Lowest level of an undecomino with free and repulsive walls

A · · ·
B C D E
F G H ·
I J K ·

In the union of these 11 unit squares, a particle has the energy ∫|∇ψ|² + ∮αψ², so that ∂ψ/∂n + αψ = 0 on the boundary. Here α = 2 along the left of ABFI, the top of A and the bottom of E; and α = 0 (free, or Neumann) on every other wall. Bound the lowest eigenvalue λ, in the continuum. How does λ respond to a change of one wall?

Bounds are rounded outwards (lower ones down, upper ones up). Gaps come from the printed bounds.

A constant ψ gives λ ≤ (2×6)/11 = 12/11. Along a straight run of squares, the energy per unit probability is at least the lowest level of an interval with the same length and end coefficients.

direction | runs | length | α at the ends | level ≥
along x | A | 1 | 0, 2 | 1.159
along x | BCDE | 4 | 0, 2 | 0.122
along x | FGH, IJK | 3 | 0, 2 | 0.202
along y | ABFI | 4 | 0, 2 | 0.122
along y | CGJ, DHK | 3 | 0, 0 | 0
along y | E | 1 | 0, 2 | 1.159

No square's two runs are cheaper than C's, so slicing gives λ ≥ 0.122.

From above, try a piecewise bilinear ψ with these corner values:

 1  1  ·  ·  ·
 2  7 11 10  9
 3  9 13  9  3
 4 11 15 16  ·
 4 12 16 18  ·

Summed over A to K, ∫|∇ψ|² = (136 + 196 + 120 + 48 + 172 + 268 + 120 + 160 + 340 + 102 + 28)/6 = 845/3 and ∫ψ² = (334 + 1090 + 3660 + 4182 + 2242 + 1774 + 5244 + 6394 + 2332 + 6612 + 9520)/36 = 10846/9. The integral of ψ² is 77 where α = 2. So λ ≤ 3921/10846 ≤ 0.3616.

Hersch's method gives each shared edge its own number p, and adds p∫ψ² over that edge to the energy on one side and −p∫ψ² on the other, which changes nothing in total. Each square then separates into intervals with these Robin coefficients at their ends (α at walls), and λ is at least the lowest square's level. The table gives each interval's two coefficients and its ground state, with rounded constants and coordinates measured within the square, and adds up the exact levels, each rounded down.

square | x ends: ground state | y ends: ground state | level ≥
A | (2, 0): cos(1.08(1−x)) | (−1.03, 2): sinh(0.913(1−y) + 0.49) | 1.159 − 0.835 = 0.324
B | (2, −0.77): sinh(0.470x + 0.24) | (−0.17, 1.03): cos(0.727y + 0.23) | −0.221 + 0.527 = 0.306
C | (0.77, −0.1): cos(0.694x − 0.84) | (−0.16, 0): cosh(0.411(1−y)) | 0.481 − 0.169 = 0.312
D | (0.1, 0.67): cos(0.812x − 0.12) | (−0.32, 0): cosh(0.598(1−y)) | 0.659 − 0.358 = 0.301
E | (−0.67, 0): cosh(0.922(1−x)) | (2, 0): cos(1.08(1−y)) | −0.850 + 1.159 = 0.309
F | (2, −0.55): sin(0.484x + 0.24) | (−0.08, 0.17): cos(0.272y + 0.29) | 0.234 + 0.074 = 0.308
G | (0.55, −0.16): cos(0.516x − 0.82) | (−0.1, 0.16): cos(0.208y + 0.45) | 0.266 + 0.043 = 0.309
H | (0.16, 0): cos(0.390(1−x)) | (−0.12, 0.32): cos(0.389y + 0.30) | 0.151 + 0.151 = 0.302
I | (2, −0.55): sin(0.484x + 0.24) | (0, 0.08): cos(0.279y) | 0.234 + 0.077 = 0.311
J | (0.55, −0.2): cos(0.463x − 0.87) | (0, 0.1): cos(0.311y) | 0.214 + 0.096 = 0.310
K | (0.2, 0): cos(0.433(1−x)) | (0, 0.12): cos(0.340y) | 0.187 + 0.115 = 0.302

Hence λ ≥ 0.301, set by D. Subdividing tightens this. Each row below uses the optimal p on its grid for the lower bound, and Rayleigh–Ritz with piecewise biquadratic functions for the upper one. Graded parts grow as 1:3:5:… from both ends.

parts per side | numbers p | functions | lower | upper | gap/upper | time
1 | 14 | 61 | 0.307 | 0.330 | 7.0% | 7 ms
2 equal | 72 | 209 | 0.315 | 0.326 | 3.4% | 20 ms
4 graded | 320 | 769 | 0.3209 | 0.3240 | 0.96% | 30 ms
8 graded | 1344 | 2945 | 0.32281 | 0.32361 | 0.25% | 0.1 s
16 graded | 5504 | 11521 | 0.32334 | 0.32355 | 0.065% | 0.5 s

With a single wall changed, the same two methods give these enclosures of λ, for seven of the eight walls.

wall | α | lower | upper
top of A | 2 → 0 | 0.3171 | 0.3175
left of ABFI | 2 → 0 | 0.1075 | 0.1078
bottom of E | 2 → 0 | 0.1835 | 0.1837
top of CDE | 0 → ∞ | 0.5109 | 0.5116
right of HK | 0 → ∞ | 0.7780 | 0.7827
right of A | 0 → ∞ | 0.3484 | 0.3517
right of E | 0 → ∞ | 0.3562 | 0.3566